Chiral XY chain with a biquadratic coupling in the potential 0.4(1 − cos x)

An infinite classical chain has planar spins at angles xᵢ, and H = Σ [W(xᵢ₊₁ − xᵢ) + V(xᵢ)], with W(d) = 1 − cos(d − a) + 0.5(1 − cos 2d) and V(x) = 0.4(1 − cos x). Bound the least energy per site, E₀, over all configurations and mean twists, for a = 45°, 70°, 80°, 125°, 130° and 155°.

Bounds are rounded outwards (lower ones down, upper ones up). Gaps come from the printed bounds.

Give the link from x to y the energy W(y − x) + (V(x) + V(y))/2 + u(y) − u(x). For any bounded u the last two terms telescope, so the cheapest link bounds E₀ from below. The symmetry (x, y) → (−y, −x) allows an odd u, so take u = Σ bₘ sin mx, with m = 1 to n. A linear program chooses the bₘ, and interval arithmetic on a refined grid, with a bound on the curvature between its points, proves each minimum. By periodicity only |y − x − a| ≤ π matters.

For a = 45°, the trial state, from a search of periodic ones, has every x = 0°. It gives E₀ ≤ 0.29290, while states with mean steps of 51.4° and 60° lie 122% and 170% higher (such comparisons use unrounded energies, and omit rivals with periods over 7 sites, which can lie closer or slightly lower). With u = 0 a cheapest link runs from about −7° to 7°, and changes sin x by 0.24, which a chain cannot do on average. Percentages are relative to the upper bound.

n | bₘ | lower bound | gap
0 | – | 0.2042 | 30%
1 | 0.7 | 0.29288 | 0.0068%

For a = 70°, the trial state has every x = 0°. It gives E₀ ≤ 0.65798, while states with mean steps of 51.4° and 60° lie 19% and 28% higher. With u = 0 a cheapest link runs from about −11° to 11°, and changes sin x by 0.38.

n | bₘ | lower bound | gap
0 | – | 0.478 | 27%
1 | 0.49 | 0.6170 | 6.2%
2 | 0.527, 0.202 | 0.65796 | 0.0030%

For a = 80°, the trial state has 14 relaxed values of x (not listed) and repeats 360° further on, a mean step of 25.7°. It gives E₀ ≤ 0.81524, while states with mean steps of 0° and 51.4° lie 1.4% and 5.6% higher. With u = 0 a cheapest link runs from about −13° to 13°, and changes sin x by 0.45. A step is skipped if the linear program's unrounded optimum gains under 0.1% on the step before.

n | bₘ | lower bound | gap
0 | – | 0.614 | 25%
1 | 0.34 | 0.7361 | 9.7%
2 | 0.358, 0.169 | 0.80805 | 0.88%
3 | – | gains under 0.1% | –
5 | not listed | 0.81402 | 0.15%

For a = 125°, the trial state has 20 relaxed values of x (not listed) and repeats 3240° further on, a mean step of 162°. It gives E₀ ≤ 0.69260, while states with mean steps of 154.3° and 180° lie 2.7% and 18% higher. With u = 0 a cheapest link runs from about −78° to 78°, and changes sin x by 2.0.

n | bₘ | lower bound | gap
0 | – | 0.6248 | 9.8%
1 | 0.0324 | 0.68819 | 0.64%
2 | 0.032, 0.007 | 0.69189 | 0.10%

For a = 130°, the trial state has 11 relaxed values of x (not listed) and repeats 1800° further on, a mean step of 163.6°. It gives E₀ ≤ 0.64273, while states with mean steps of 154.3° and 180° lie 4.5% and 17% higher. With u = 0 a cheapest link runs from about −79° to 79°, and changes sin x by 2.0.

n | bₘ | lower bound | gap
0 | – | 0.5808 | 9.6%
1 | 0.0294 | 0.63854 | 0.65%
2 | 0.029, 0.007 | 0.64212 | 0.095%

For a = 155°, the trial state has 21 relaxed values of x (not listed) and repeats 3600° further on, a mean step of 171.4°. It gives E₀ ≤ 0.45950, while states with mean steps of 180° and 154.3° lie 5.9% and 27% higher. With u = 0 a cheapest link runs from about −84° to 84°, and changes sin x by 2.0.

n | bₘ | lower bound | gap
0 | – | 0.4269 | 7.1%
1 | 0.0146 | 0.45600 | 0.76%
2 | 0.014, 0.011 | 0.45864 | 0.19%
3 | 0.0142, 0.0120, 0.0004 | 0.45932 | 0.039%

The lower bounds took 3 s.